Delsarte–Yudin bounds for 46 particles on the sphere S³ with the flat-topped repulsion exp(−r⁸)

N = 46 classical particles lie on the unit sphere in ℝ⁴, and r is the chord between two. The energy E sums exp(−r⁸) over all 1035 pairs, and E₀ is its minimum. Particles may coincide.

Bounds are rounded outwards (lower ones down, upper ones up). Gaps and the slack on the trial come from the printed bounds, and shares of the slack are rounded so that they add up.

Write exp(−r⁸) as f(t), with t = x·y = 1 − r²/2. The zonal polynomials of S³ are P₁ = t, P₂ = (4t² − 1)/3, P₃ = 2t³ − t, P₄ = (16t⁴ − 12t² + 1)/5, P₅ = (16t⁵ − 16t³ + 3t)/3, … By the addition theorem, each structure factor S_k = 1 + (1/23) Σ_pairs P_k(t) is a sum of squares. For h = Σ c_k P_k,
E = 1058 c₀ − 23 h(1) + Σ_pairs (f − h) + 23 Σ_(k≥1) c_k S_k,
so E₀ ≥ 1058 c₀ − 23 h(1) if h ≤ f and c₁, c₂, … ≥ 0. Numerically f = 0.174 + 0.489 P₁ + 0.561 P₂ + 0.251 P₃ − 0.183 P₄ − 0.369 P₅ − 0.202 P₆ + … The negative P₄ term rules out h = f.

Linear programs find h, and interval arithmetic proves h ≤ f. The dual optimum (uncertified) gives a particle w partners at each contact point t, and its first negative S_k shows the least degree worth trying next. Up to degree 1 nothing beats h = 0 noticeably.
degree | t (w) with w ≥ 0.01 | f(t) | lower bound | next S_k ≤ −0.002 (k ≤ 20) | seconds
2 | −1 (8.8), 0.216 (36.2) | <10⁻¹², 0.002 | 1.9 | S₃ = −15 | 0.09
3 | −0.591 (17.8), 0.299 (25.2), 1 (2) | <10⁻¹², 0.021, 1 | 58.50 | S₄ = −1.1 | 0.07
4 | −0.608 (17), 0.274 (25.7), 1 (2.3) | <10⁻¹², 0.012, 1 | 59.56 | S₇ = −1.7 | 0.1
7 | −0.685 (9.3), −0.445 (9.2), 0.299 (24.4), 1 (2.1) | <10⁻¹², <10⁻¹², 0.021, 1 | 61.07 | – | 0.08

The best of 300 descents puts the particles on 14 sites, to within r = 0.02: 4 sites holding 4 and 10 sites holding 3. Between sites t runs from −0.729 to 0.349. Its S_k start 0.042, 0.075, 0.17, 0.80, 8.8, 5.0. Its verified energy gives 61.07 ≤ E₀ ≤ 66.46. Relative to the upper bound, the gap is 97% at degree 2, 12% at 3, 10% at 4 and 8.1% at 7.

A short certificate is exactly
h = 0.07941 + 0.2668 P₁ + 0.3306 P₂ + 0.2521 P₃ + 0.0053 P₄ + 0.0657 P₇,
with h ≤ f proved on 18 subintervals. It has h(1) = 0.99991 against f(1) = 1, so E₀ ≥ 61.01. Its slack on the trial is 5.45. From unrounded values, the S_k supply 51.0% of that, including S₁ (4.7%), S₂ (10.5%), S₃ (18.5%) and S₇ (15.5%). The table shares out the rest, assigning the trial's pairs to the nearest local minimum of f − h.
t | P₁, P₂, P₃, P₄, P₇ | f | h | pairs | share of slack
−0.686 | −0.686, 0.294, 0.04, −0.221, −0.04 | <10⁻¹² | −0.00001 | 254 | 1.6%
−0.446 | −0.446, −0.068, 0.269, −0.151, −0.074 | <10⁻¹² | −0.00004 | 159 | 3.3%
0.299 | 0.299, −0.214, −0.246, 0.011, −0.086 | 0.02099 | 0.02092 | 568 | 44.0%
1 | 1, 1, 1, 1, 1 | 1.00000 | 0.99991 | 54 | 0.1%

The same h gives E₀ ≥ 0.039705N² − 0.499955N for every N.
N | lower | trial's sites × occupancy | upper
44 | 54.87 | 3×4 + 10×3 + 1×2 | 60.17
45 | 57.90 | 3×4 + 11×3 | 63.05
46 | 61.01 | 4×4 + 10×3 | 66.46
47 | 64.21 | 5×4 + 9×3 | 69.95
48 | 67.48 | 7×4 + 6×3 + 1×2 | 74.20

Must particles come close? If all pairs have r ≥ r₀, h ≤ f is only needed there, and degree 20 gives E ≥ 61.30 for r₀ = 0.05, E ≥ 62.02 for r₀ = 0.1 and E ≥ 66.61 for r₀ = 0.2. The last exceeds the upper bound, so every ground state has a pair with r < 0.2.